A moment bootstrap for the Hubbard model on the kagome lattice at n = 1

Spin-½ electrons move on an infinite two-dimensional lattice with sites A, B and C in each cell. Each cell's bonds, with the far end's cell offset in brackets, are A–B, A–C, B–C, B–A(1,0), C–A(0,1), B–C(1,−1). Each site has four bonds.

  H = −Σ_bonds t T_ij + Σ_sites U d_i,

with T_ij = Σ_σ (c†_iσ c_jσ + h.c.), n_i = n_i↑ + n_i↓ and d_i = n_i↑ n_i↓. Here t = 1 and U = 12. There is n = 1 electron per site, and e is the ground-state energy per site. Which families of operators raise the lower bound on e most?

Bounds on e are rounded outwards (lower ones down, upper ones up), and a tiny safety margin can shift even round values. Gaps and percentages come from the rounded bounds.

For any operators O_a, the matrix ⟨O_a† O_b⟩ is positive semidefinite. The expectation values (moments) of a ground state averaged over the symmetries of H obey this. So the least energy of all symmetric moments that do, and that have the given density, is a lower bound, which a sum of squares certifies. Sites are named by position, so B10 is site B of cell (1,0). The equation of motion
  [c↑(A11), H] = −[c↑(B01) + c↑(C10) + c↑(B11) + c↑(C11)] + 12 n↓(A11) c↑(A11)
suggests which O to try.

Positive density matrices on single bonds, kept throughout, give e ≥ −2.0001. At that optimum the amplitudes g = ⟨c†_i↑ c_j↑⟩ around a site have Σg² = 4 × 0.400² ≈ 0.640, above Pauli's limit ⟨n↑⟩(1 − ⟨n↑⟩) = 0.500 × 0.500 ≈ 0.250. Operators are taken from windows: those of radius 0 to 2, counted in bonds, around the sites A00 B00 C00 hold 3, 9 and 21 sites. Taking as O every c_i and c†_i in the largest window gives −1.4673. That optimum has Σg² = 4 × 0.2226² ≈ 0.198. The site is empty, spin up, spin down or doubly occupied with probabilities 0.0262, 0.4738, 0.4738 and 0.0262, for which Cauchy–Schwarz allows 0.4738(√0.0262 + √0.0262)² ≈ 0.050, so no state has these moments. Adding b_iσ = (2n_i,−σ − 1)c_iσ gives −0.5749. With windows of radius 0, 1 and 2 this bound is −0.8665, −0.5911 and −0.5749.

Upper bounds come from trial states. Uncorrelated sites, filled at random so as to minimize just the on-site terms, have energy 0. A Hartree–Fock state (local spins up to 0.48, hardly any net spin) gives e ≤ −0.2478. Separate strips holding 8/9 of the bonds, in matrix-product states of bond dimension 120, give e ≤ −0.2840. A gap is the distance from a lower bound to −0.2840, relative to the energy 0.2840 gained over the uncorrelated sites.

Each round now tries every remaining family and keeps the best. One-site operators fill the window of radius 2, and the others that of radius 1, which has 12 bonds. Here a pair i, j is a bond; a triple i, j, k is any three connected sites; l is two bonds from i; ñ_i = n_i − 1; S is the spin. Adjoints and all spin components are included. The 3-site ρ is the density matrix of the sites A00 B00 C00, A01 B01 C10 and A00 B00 A10. A ground state also has ⟨[H, O]⟩ = 0, which is tried for number-conserving O of low degree whose equation needs no new moments. Trials above a size limit were skipped. Each entry is the rise of the rounded lower bound, in percent of the distance 0.2909 from −0.5749 to the upper bound, and 0 stands for anything under 0.05.
family | new moments at first | round 1 | round 2 | round 3 | round 4 | round 5 | round 6
{n_i, n_i², S_i, c†_i c_j} | 149 | 1.4 | 0 | 0 | 0 | 0 | 0
{c_i c_i, c_i c_j} | 53 | 0 | 0 | 0 | 0 | 0 | 0
ñ_i c_j | 105 | 14.7 | 0.8 | 0.1 | 0.3 | 0.1 | 0.2
S_i c_j | 132 | 57.6 | kept | kept | kept | kept | kept
c†_i c_j c_j | 106 | 2.5 | 0.2 | 0.2 | 0.1 | 0.1 | 0.1
S_i S_j | 29 | 0 | 0 | 2.2 | 0 | 0 | 0
ñ_i ñ_j | 13 | 0 | 0 | 0 | 0 | 0 | 0
{c†_i b_j, b†_i b_j} | 265 | 0 | 0 | 0 | 0 | 0 | 0
S_i b_j | 132 | 45.8 | 11.8 | kept | kept | kept | kept
ñ_i b_j | 105 | 11.0 | 0.1 | 0.1 | 0.2 | 0.1 | kept
c†_i c_j c_k | 793 | 7.1 | 2.5 | not tried | not tried | not tried | not tried
S_i c_l | 175 | 3.3 | 3.9 | 3.0 | 1.2 | kept | kept
3-site ρ | 114 | 6.8 | 1.0 | 3.5 | kept | kept | kept
⟨[H, O]⟩ = 0 | 0 | 0 | 0 | 0 | 0 | 0 | 0
Once S_i b_j is in, the gain from 3-site ρ grows from 1.0% to 3.5%. Once S_i b_j is in, the gain from S_i S_j grows from 0% to 2.2%. Most of what S_i b_j offered in round 1 is also supplied by S_i c_j. Most of what ñ_i c_j offered in round 1 is also supplied by S_i c_j.

In the ladder each row adds to those above it. The last columns are some uncertified means at one optimum. Sums and limits use their unrounded values.
added | moments | largest matrix | seconds for this solve alone | lower bound | gap | d_i | T_ij | S_i·S_j | Σg² | its Cauchy–Schwarz limit
bonds only | 10 | 4 | <0.1 | −2.0001 | 604% | 0.100 | 1.600 | −0.600 | 0.640 | 0.160
c_i | 23 | 21 | <0.1 | −1.4673 | 417% | 0.026 | 0.891 | −0.711 | 0.198 | 0.050
b_i | 53 | 42 | <0.1 | −0.5749 | 102% | 0.037 | 0.507 | −0.548 | 0.064 | 0.068
S_i c_j | 185 | 66 | 0.1 | −0.4074 | 43% | 0.036 | 0.418 | −0.243 | 0.044 | 0.066
S_i b_j | 403 | 90 | 0.9 | −0.3730 | 31% | 0.034 | 0.392 | −0.248 | 0.038 | 0.064
3-site ρ | 483 | 90 | 0.9 | −0.3627 | 28% | 0.034 | 0.388 | −0.229 | 0.038 | 0.064
S_i c_l | 775 | 114 | 2 | −0.3592 | 26% | 0.034 | 0.383 | −0.227 | 0.037 | 0.063
ñ_i b_j | 1002 | 138 | 4 | −0.3589 | 26% | 0.034 | 0.382 | −0.227 | 0.036 | 0.063
ñ_i c_j | 1250 | 162 | 6 | −0.3582 | 26% | 0.034 | 0.380 | −0.228 | 0.036 | 0.063
A spin with four neighbours has Σ_j S_i·S_j ≥ −1.5. In the row 'b_i', a site holds a spin with probability 0.927, which allows −1.391, yet the sum is −2.190. The later rows respect this to 0.01.

From the bound −0.3582 after round 6, leaving out c_i costs 0.0841; b_i costs 0.0840; S_i c_j costs 0.0432; S_i b_j costs 0.0317; 3-site ρ costs 0.0047; S_i c_l costs 0.0030; ñ_i b_j costs 0.0007; ñ_i c_j costs 0.0007.

The gap 0.0742 of the best bound splits among the terms of H by the difference of their uncertified means:
term | coefficient per site | mean in the bound | in the best trial state | part of the gap
d_i | 12 | 0.03351 | 0.02286 | −0.128
T_ij | −2 | 0.38015 | 0.27917 | 0.202

Result: −0.3582 ≤ e ≤ −0.2840, a gap of 26%. The best mean-field energy found, −0.2478, is too high by 0.0362 to 0.1104.